Three charges in a plane, odd under reflection: finding a lower bound with a short, complete proof

Particles 1 and 2 move in the xy plane with masses 1 and 10 and charges −1 and −1, around a fixed particle 3 of charge 2. The distances of 1 and 2 from 3 are a and b, and from each other u. Throughout, ∇² stands for Σ∇ᵢ²/mᵢ and ∇f·∇g for Σ∇ᵢf·∇ᵢg/mᵢ, summed over the moving particles. E is the lowest level with orbital angular momentum 0 whose spatial wave function is odd under y → −y. In units with ħ = 1, in which the Coulomb energy of unit charges at unit distance is 1,
  H = −∇²/2 + V, with V = −2/a − 2/b + 1/u.
A large variational calculation gives E ≈ −9.11274 (computed), and the continuum for this symmetry starts at −80/9 (the symmetry rules out s orbitals). The task is to prove a lower bound without a basis set.

The configurations are |a − b| ≤ u ≤ a + b. The cosines of the triangle's angles at 1, 2 and 3 are c₁ = (a² + u² − b²)/(2au), c₂ = (b² + u² − a²)/(2bu) and c = (a² + b² − u²)/(2ab). The Cartesian coordinates x₁, y₁, x₂, y₂ are measured from 3. The lowest state is unique and has no nodes beyond those that its symmetry forces, so it is χ times a function of a, b and u, where χ = x₁y₂ − y₁x₂. As ∇²χ = 0, ∇²(χf) = χΔf, where Δf = ∇²f + 2∇χ·∇f/χ. Then
  |∇a|² = 1, |∇b|² = 1/10, |∇u|² = 11/10, ∇a·∇b = 0, ∇a·∇u = c₁, ∇b·∇u = c₂/10, Δa = 3/a, Δb = 3/(10b), Δu = 33/(10u).

The local energy of φ = χ exp(−S) is
  W = Hφ/φ = V + ΔS/2 − |∇S|²/2.
For any state ψ of this form, integration by parts gives ⟨ψ|H − W|ψ⟩ = ∫|∇ψ − ψ∇φ/φ|²/2 ≥ 0, so E ≥ inf W (Barta's inequality). Here S must be finite inside the region. It may have cusps, but no kink across a surface, which would add a delta function to W. To be checked by hand, the proof must be short, so allow at most 50 terms in the numerator of W minus a constant, as one fraction in a, b and u. Limits are for ε → 0⁺. Proved bounds are rounded outwards.

A beam search adds simple terms to S one at a time, within that limit, with constants sized from the variational calculation. At each step it keeps up to three forms of S, judged by their gap to the computed E and the length of the numerator, and in all it tries about 110. The steps below retrace the start of the winning form, and show in hindsight that all but the last fall short of the final bound. Each new term is compared with others that are picked afterwards, from those that do clearly worse, or from the best few of those that are too long for the search.

Start with S = αa + βb, for which
  W = (3α − 4)/(2a) + (3β − 40)/(20b) + 1/u − α²/2 − β²/20.
A search over simple configurations finds a few that bound inf W from above.
  At a = ε, b = 0.2 + ε, u = 0.2 (particle 1 at 3, in line on the same side of 3), εW tends to C₁ = 3α/2 − 2, which must not be negative.
  At a = 0.2, b = ε, u = 0.2 + ε (particle 2 at 3, in line on opposite sides of 3), εW tends to C₂ = 3β/20 − 2, which must not be negative.
  At a = 1/ε, b = 1/ε, u = 2/ε (both far away, in line on opposite sides of 3), W tends to W₁ = −α²/2 − β²/20.
So inf W ≤ W₁ + C₁ + 8C₂ = −α²/2 − β²/20 + 3α/2 + 6β/5 − 18 = −387/40 − (2α − 3)²/8 − (β − 12)²/20. Whatever the coefficients, that is at most −9.67.

Some candidates for a term γf, with all the coefficients optimized (computed):
  f | terms in the numerator | best γ | inf W
  u²/(2 + u) | 34 | no gain (meaning under about 1% of what is left to gain)
  (a − b)²/(2 + a + b)² | 70 | no gain
  ab/(3 + a + b + u) | 92 | no gain
  ab/(a + b) | 16 | 0.71 | −9.33
  ln(0.03 + b²) | 12 | no gain
Another candidate within the limit, ab/(a + b + u), does better at this step. But the winning form has f = ab/(a + b), for which Δf = 3a/(10b(a + b)) + 3b/(a(a + b)) − a/(2(a + b)²) − 5b/(a + b)² + 11ab/(5(a + b)³), so that S = αa + βb + γab/(a + b).
The winning form has one more term, ln(2 + a), which raises inf W to about −9.180 (computed). But no short proof is found beyond this step, so stop here.
This step's optimum has α ≈ 0.944, β ≈ 12.6 and γ ≈ 0.707. To leave room to round the coefficients, aim for E ≥ −9.36. No short proof of that is found, nor of E ≥ −9.4, so settle for E ≥ −9.5.

Round the coefficients to fractions one at a time, optimizing the rest again. Repeat with larger denominators, and keep the shortest proof found. With S = a + 38b/3 + 2ab/(3(a + b)),
  ∂S/∂a = 1 + 2b/(3(a + b)) − 2ab/(3(a + b)²) = (3a² + 6ab + 5b²)/(3(a + b)²)
  ∂S/∂b = 38/3 + 2a/(3(a + b)) − 2ab/(3(a + b)²) = 2(20a² + 38ab + 19b²)/(3(a + b)²)
  ∂S/∂u = 0
  ΔS = 3/a + 19/(5b) + a/(5b(a + b)) + 2b/(a(a + b)) − a/(3(a + b)²) − 10b/(3(a + b)²) + 22ab/(15(a + b)³)
Multiply W + 9.5 by D = 90abu(a + b)⁴, which is positive, one part at a time:
  D(V + 9.5) = 90a⁵b − 180a⁵u + 360a⁴b² − 900a⁴bu + 540a³b³ − 1800a³b²u + 360a²b⁴ − 1800a²b³u + 90ab⁵ − 900ab⁴u − 180b⁵u + 855a⁵bu + 3420a⁴b²u + 5130a³b³u + 3420a²b⁴u + 855ab⁵u
  DΔS/2 = 180a⁵u + 831a⁴bu + 1569a³b²u + 1524a²b³u + 831ab⁴u + 225b⁵u
  D|∇S|²/2 = 5abu(3a² + 6ab + 5b²)² + 2abu(20a² + 38ab + 19b²)²
    = 845a⁵bu + 3220a⁴b²u + 4738a³b³u + 3188a²b⁴u + 847ab⁵u
  N = D(W + 9.5) = 90a⁵b + 360a⁴b² − 69a⁴bu + 540a³b³ − 231a³b²u + 360a²b⁴ − 276a²b³u + 90ab⁵ − 69ab⁴u + 45b⁵u + 10a⁵bu + 200a⁴b²u + 392a³b³u + 232a²b⁴u + 8ab⁵u
Take out factors that can't be negative in any configuration:
  N = 3ab(23a³ + 77a²b + 92ab² + 23b³)(a + b − u) + 21a⁵b + 60a⁴b² + 33a³b³ + 15a²b⁴ + 21ab⁵ + 45b⁵u + 10a⁵bu + 200a⁴b²u + 392a³b³u + 232a²b⁴u + 8ab⁵u
In the final forms, every term is a product of squares and of factors that are nonnegative in the allowed ranges, so W ≥ −9.5 everywhere, and E ≥ −9.5.